Rydberg blockade on a 27-site patch of the honeycomb lattice, at detuning Δ = 1.5

27 atoms sit on a triangular grid of spacing 1 (dots are empty):
 .   .   1   2   .   3   4
   .   5   .   6   7   .   8
 .   .   9  10   .  11  12
  13  14   .  15  16   .   .
17   .  18  19   .  20  21
   .   .   .  22  23   .   .
 .   .  24  25   .   .   .
   .   .   .  26  27   .   .
A radius of 1.9 blockades 81 pairs. No such pair may be doubly excited. In units of half the Rabi frequency, H = −Σ σˣᵢ − Δk on the allowed configurations, where k counts excited atoms and Δ = 1.5. Bound the lowest energy E₀.

Bounds, including those on Hψ/ψ, ⟨k⟩ and the cliques' levels, are rounded outwards (lower ones down, upper ones up). Widths come from the printed bounds.

Keeping the blockade only inside the cliques {1,2,5}, {3,6,7,11}, {4,8,12}, {9,13,14,18}, {10,15,19}, {16,20,21,23}, {17}, {22,24,25,26}, {27} enlarges the space, which can only lower the energy. Each clique is then a superatom whose drive grows as √size, with lowest level −(1.5 + √(2.25 + 4×4))/2 > −2.887, −(1.5 + √(2.25 + 4×3))/2 > −2.638 and −(1.5 + √(2.25 + 4×1))/2 = −2, so E₀ ≥ −4×2.887 − 3×2.638 − 2×2 = −23.462.

Off-diagonal elements are ≤ 0, so E₀ ≥ min Hψ/ψ for any ψ > 0 (Barta). The N(k) configurations with k excitations leave at most F(k) atoms free to be excited. Take ψ = 0.88ᵏ. Then Hψ/ψ (last column) is lowest for an excited set that leaves the most free:
k | N | such a set | its free atoms | F | −k/0.88 − 1.5k − 0.88F ≥
0 | 1 | {} | {1…27} | 27 | −23.76
1 | 27 | {17} | {1…12,15,16,18…27} | 24 | −23.76
2 | 270 | {17,27} | {1…12,15,16,18…22,24} | 20 | −22.88
3 | 1288 | {17,24,27} | {1…12,15,16,19,20,21} | 17 | −22.87
4 | 3145 | {17,19,24,27} | {1…9,11,12,20,21} | 13 | −21.99
5 | 3942 | {17,19,20,24,27} | {1…9,12} | 10 | −21.99
6 | 2414 | {2,9,17,19,24,27} | {3,4,8,11,12,20,21} | 7 | −21.98
7 | 671 | {2,9,17,19,20,24,27} | {3,4,8,12} | 4 | −21.98
8 | 74 | {2,3,9,12,17,19,20,24} | {27} | 1 | −21.98
9 | 2 | {2,3,9,12,17,19,20,24,27} | {} | 0 | −23.73
So this ψ gives E₀ ≥ −23.76. From above, ψ = 1ᵏ weights the rows by N×1ᵏ ≈ 1, 27, 270, 1288, 3145, 3942, 2414, 671, 74, 2. The unrounded weights give ⟨k⟩ ≥ 4.775, so E₀ ≤ −(1.5 + 2/1)⟨k⟩ ≤ −16.71.

Now let ψ be any function of k. Barta gives E₀ ≥ −22.04 if every ratio r(k) = ψ(k+1)/ψ(k) has F(k)r(k) ≤ 22.04 − 1.5k − k/r(k−1). Rounding each down:
  r(0) = 22.04/27 → 0.8162
  r(1) = (22.04 − 1.5 − 1/0.8162)/24 → 0.8047
  r(2) = (22.04 − 3 − 2/0.8047)/20 → 0.8277
  r(3) = (22.04 − 4.5 − 3/0.8277)/17 → 0.8185
  r(4) = (22.04 − 6 − 4/0.8185)/13 → 0.8579
  r(5) = (22.04 − 7.5 − 5/0.8579)/10 → 0.8711
  r(6) = (22.04 − 9 − 6/0.8711)/7 → 0.8788
  r(7) = (22.04 − 10.5 − 7/0.8788)/4 → 0.8936
  r(8) = (22.04 − 12 − 8/0.8936)/1 → 1.0874
and finally 22.04 − 13.5 − 9/1.0874 ≈ 0.26 ≥ 0. This is a tridiagonal eigenproblem with squared off-diagonals (k+1)F(k) = 27, 48, 60, 68, 65, 60, 49, 32, 9. Rayleigh's upper bound replaces F(k) by its mean (k+1)N(k+1)/N(k), giving 27, 2²×270/27 ≈ 40.0, 3²×1288/270 ≈ 42.9, 4²×3145/1288 ≈ 39.1, 5²×3942/3145 ≈ 31.3, 6²×2414/3942 ≈ 22.0, 7²×671/2414 ≈ 13.6, 8²×74/671 ≈ 7.06, 9²×2/74 ≈ 2.19.

Barta's and Rayleigh's bounds, each optimized separately, with parameters counted after symmetry and widths relative to the 4.8247 that driving provably gains below −13.5:
  ψ(k), from the two tridiagonal eigenvalues (9 parameters): [−22.0366, −16.8893], 107%
  a factor per excited atom (27 parameters, 0.4 s): [−21.9669, −18.1920], 78%
  × a function of k (35 parameters, 0.6 s): [−20.6301, −18.1997], 50%
  × a factor per free atom (61 parameters, 3 s): [−18.8572, −18.2946], 12%
  eigenvector (all 11,834 configurations): [−18.3248, −18.3247]

Eigenvectors also give E₀ ≥ −16.7923 at Δ = 1.25 and −20.0322 at 1.75. By concavity in Δ, the ground state's ⟨k⟩ lies between 4(18.3247 − 16.7923) = 6.1296 and 4(20.0322 − 18.3247) = 6.83.